An electron in a layer with a magnetic field and a Robin wall: local-energy bounds

In effective atomic units, H = −½ d²/dz² + 8z² acts in the 1D continuum region 0 < z < 1, with ∂ψ/∂z = −½ψ at z = 0 and ψ = 0 at z = 1. A magnetic field B = 4 lies in the plane of the walls, and the momentum along them centres its parabola at z = 0. Bound E, the lowest level, from both sides.

Bounds, including intermediate ones, are rounded outwards (lower ones down, upper ones up). Gaps and shortfalls come from the printed numbers.

Since 8z² ≥ 0, and the lowest level without it is at least 0.6792, E ≥ 0.6792.

Put z = x and write ψ = f(x). On 0 < x < 1,
  Hf = [−f″ + 16x² f]/2.
The boundary conditions are f′(0) = −½f(0) and f(1) = 0. If f > 0 inside, E lies between the extremes of the local energy e = Hf/f (Barta). For e to stay finite, f needs f″(1) = 0.

For f = a₀ + a₁x + a₂x² + a₃x³ that means a₀ + 2a₁ = 0, a₀ + a₁ + a₂ + a₃ = 0 and a₂ + 3a₃ = 0, so f = 4 − 2x − 3x² + x³ = (1 − x)(4 + 2x − x²). Then e = (3 + 32x² + 16x³ − 8x⁴)/(4 + 2x − x²), which is least near x = 0.02 and greatest at x = 1, so 0.74 ≤ E ≤ 8.6.

Degree 5 allows:
  f = (1 − x)(4 + 2x − 6x² + 2x³ + x⁴) = 4 − 2x − 8x² + 8x³ − x⁴ − x⁵,
  f′ = −2 − 16x + 24x² − 4x³ − 5x⁴,
  f″ = −16 + 48x − 12x² − 20x³,
  2·Hf = 16 − 48x + 76x² − 12x³ − 128x⁴ + 128x⁵ − 16x⁶ − 16x⁷,
  e = (8 − 16x + 22x² + 16x³ − 48x⁴ + 16x⁵ + 8x⁶)/(4 + 2x − 6x² + 2x³ + x⁴).
Expand both polynomials in x^j(1 − x)^(6 − j):
j | numerator | denominator | ratio
0 | 8 | 4 | 2.00
1 | 32 | 26 | 1.23
2 | 62 | 64 | 0.97
3 | 104 | 78 | 1.33
4 | 92 | 51 | 1.80
5 | 24 | 18 | 1.33
6 | 6 | 3 | 2.00
The denominators are positive, so f has no other zero and e is a weighted mean of the ratios. Rows 2 and 0, rounded outwards, prove 0.96 ≤ E ≤ 2.00. Subdivision sharpens that to 1.26 ≤ E ≤ 2.01, with e least near x = 0.35.

Degree 8 does better:
  f = (1 − x)(38 + 19x − 38x² − 27x³ + 31x⁴ + 38x⁵ − 48x⁶ + 16x⁷) = 38 − 19x − 57x² + 11x³ + 58x⁴ + 7x⁵ − 86x⁶ + 64x⁷ − 16x⁸,
  f′ = −19 − 114x + 33x² + 232x³ + 35x⁴ − 516x⁵ + 448x⁶ − 128x⁷,
  f″ = −114 + 66x + 696x² + 140x³ − 2580x⁴ + 2688x⁵ − 896x⁶,
  2·Hf = 114 − 66x − 88x² − 444x³ + 1668x⁴ − 2512x⁵ + 1824x⁶ + 112x⁷ − 1376x⁸ + 1024x⁹ − 256x¹⁰,
  e = (57 + 24x − 20x² − 242x³ + 592x⁴ − 664x⁵ + 248x⁶ + 304x⁷ − 384x⁸ + 128x⁹)/(38 + 19x − 38x² − 27x³ + 31x⁴ + 38x⁵ − 48x⁶ + 16x⁷).
Expand both polynomials in x^j(1 − x)^(9 − j):
j | numerator | denominator | ratio
0 | 57 | 38 | 1.5000
1 | 537 | 361 | 1.4875
2 | 2224 | 1482 | 1.5007
3 | 5078 | 3431 | 1.4800
4 | 7246 | 4923 | 1.4719
5 | 6828 | 4576 | 1.4921
6 | 4104 | 2800 | 1.4657
7 | 1658 | 1107 | 1.4977
8 | 385 | 261 | 1.4751
9 | 43 | 29 | 1.4828
Rows 6 and 2 prove 1.4657 ≤ E ≤ 1.5007. Subdivision sharpens that to 1.4810 ≤ E ≤ 1.5000, with e least near x = 0.58.

The next level is Δ ≈ 11.6 higher. Polynomials fitted to flatten e about a numerical solution's energy, checked exactly, give:
degree | lower | upper | gap/Δ | seconds
5 | 1.39 | 1.69 | 0.026 | 0.008
7 | 1.462 | 1.517 | 0.0047 | 0.01
9 | 1.48975 | 1.49023 | 4.1e-5 | 0.02
11 | 1.489957 | 1.490019 | 5.3e-6 | 0.02
14 | 1.48998796 | 1.48998829 | 2.8e-8 | 0.02

At E ≈ 1.490 the eigenfunction's series begins 1 − 0.5x − 1.49x² + 0.248x³ + 1.70x⁴ − 0.437x⁵, and f/38 begins 1 − 0.5x − 1.5x² + 0.289x³ + 1.53x⁴ + 0.184x⁵. The printed f of degree 8 has ⟨z⟩ ≈ 0.2379, against 0.2381 for the eigenfunction (both uncertified). Its bounds are 0.0016 Δ apart, while its mean energy is only 1.8e-7 Δ above E (from unrounded values). The comparison bound falls short of the best upper bound by 0.070 Δ (potential's minimum).

The lowest level of H + gz is concave in g, with slope ⟨z⟩. Local-energy bounds put it above 1.513768 at g = 0.1, above 1.466154 at g = −0.1 and below 1.489989 at g = 0. The two chords give 0.23779 ≤ ⟨z⟩ ≤ 0.23835.